Temple and Lehmann bounds for a stretched-exponential well in the s wave

In the continuum in three dimensions, H = −∇² + V(r) (ħ = 1, mass ½), with V(r) = −5e^(−√r). Bound the lowest level E with ℓ = 0, using N-term polynomials in r times r e^(−0.6r) or in r² times r e^(−0.15r²) as reduced radial functions. Errors are relative to the binding energy.

Bounds are rounded outwards (lower ones down, upper ones up), and Temple's parameter ρ is rounded down. Errors and the gap come from the printed numbers.

Temple's bound, E ≥ ⟨H⟩ − σ²/(ρ − ⟨H⟩) with σ² = ⟨H²⟩ − ⟨H⟩², follows from (H − E)(H − ρ) ≥ 0. It needs a ρ above ⟨H⟩ and no higher than the rest of this sector's spectrum. Interval arithmetic shows V ≥ −0.0736 − 2.44/r. That Coulomb potential, a constant plus −b/r with b = 2.44, adds −b²/(2n + 2)² to that constant for n nodes. It therefore has its second level at −0.0736 − (2.44/4)² ≈ −0.4457, so take ρ = −0.4457. For reference, node counting gives −0.868570886 < E < −0.868570885. The tables give the N-term Ritz upper bound, that state's variance and Temple bound, and Lehmann's lower bound. Brackets give errors from the middle of the node count's interval.

For u = r e^(−0.6r), Hu/u = 1.2/r − 0.36 − 5e^(−√r). ⟨1/r⟩ = 3/5 = 0.6 and ⟨e^(−√r)⟩ ≈ 0.2412232, so ⟨H⟩ ≈ −0.846116. The square is 1.44/r² − 0.864/r + 0.1296 − 12e^(−√r)/r + 3.6e^(−√r) + 25e^(−2√r), so ⟨H²⟩ ≈ 1.0368 − 0.5184 + 0.1296 − 2.3441 + 0.8684 + 1.7272 ≈ 0.8995 and σ² ≈ 0.1836. Temple subtracts 0.1836/0.4004 ≈ 0.4585.
With u normalized and ru added, the matrices of 1, H and H² are S ≈ [[1, 2.5], [2.5, 8.33333]], H ≈ [[−0.846116, −2.04602], [−2.04602, −5.27531]] and G ≈ [[0.899488, 1.3901], [1.3901, 4.8281]]. From the unrounded entries, Ritz's equation is λ² + 1.00617λ + 0.133121 ≈ 0. Lehmann's bound, the best Temple bound in the span, is the root below ρ of det(G − ρH − λ(H − ρS)), here λ² − 3.76890λ − 4.38201 ≈ 0.
N | Ritz | its σ² | its Temple bound | Lehmann
1 | −0.846 (2.6%) | 0.1836 | −1.305 (50%) | −1.305 (50%)
2 | −0.849 (2.3%) | 0.264 | −1.504 (73%) | −0.933 (7.4%)
3 | −0.8607 (0.91%) | 0.0966 | −1.094 (26%) | −0.900 (3.6%)
4 | −0.8670 (0.18%) | 0.0198 | −0.914 (5.2%) | −0.8761 (0.87%)
6 | −0.8685610 (0.0011%) | 0.000232 | −0.86911 (0.062%) | −0.86870 (0.015%)
8 | −0.86857066 (0.000026%) | 0.0000433 | −0.86868 (0.013%) | −0.868631 (0.0069%)
At N = 8 (1.3 s), the Ritz state's innermost 1% of probability carries 97% of σ², and its outermost 1% carries under 1%. The node count's ρ = −0.296 would take Lehmann's bound to −0.868615 (0.0051%).

For u = r e^(−0.15r²), Hu/u = 0.9 − 0.09r² − 5e^(−√r). ⟨r²⟩ = 5 and ⟨e^(−√r)⟩ ≈ 0.258612, so ⟨H⟩ ≈ −0.843060. The square is 0.81 − 0.162r² + 0.0081r⁴ − 9e^(−√r) + 0.9r²e^(−√r) + 25e^(−2√r), so ⟨H²⟩ ≈ 0.810000 − 0.810000 + 0.337500 − 2.327507 + 0.911003 + 1.846531 ≈ 0.76753 and σ² ≈ 0.05678. Temple subtracts 0.05678/0.3974 ≈ 0.1429.
Adding r²u gives S ≈ [[1, 5], [5, 41.6667]], H ≈ [[−0.84306, −4.31113], [−4.31113, −21.8492]] and G ≈ [[0.767528, 3.95066], [3.95066, 23.1999]]. From the unrounded entries, Ritz's equation is λ² + 0.831925λ − 0.00993852 ≈ 0. Lehmann's is λ² + 0.599258λ − 0.381064 ≈ 0.
N | Ritz | its σ² | its Temple bound | Lehmann
1 | −0.843 (2.9%) | 0.0568 | −0.986 (14%) | −0.986 (14%)
2 | −0.8437 (2.9%) | 0.0568 | −0.987 (14%) | −0.986 (14%)
3 | −0.8645 (0.47%) | 0.0223 | −0.918 (5.7%) | −0.914 (5.2%)
4 | −0.8646 (0.46%) | 0.0210 | −0.915 (5.3%) | −0.911 (4.9%)
6 | −0.8673 (0.15%) | 0.0110 | −0.894 (2.9%) | −0.892 (2.7%)
8 | −0.86805 (0.060%) | 0.00687 | −0.885 (1.9%) | −0.884 (1.8%)
At N = 8 (1.2 s), the Ritz state's innermost 1% of probability carries 52% of σ², and its outermost 1% carries 3%.

With ρ = −0.4457, the tables give at best −0.868631 ≤ E ≤ −0.86857066, a gap of 0.0069%.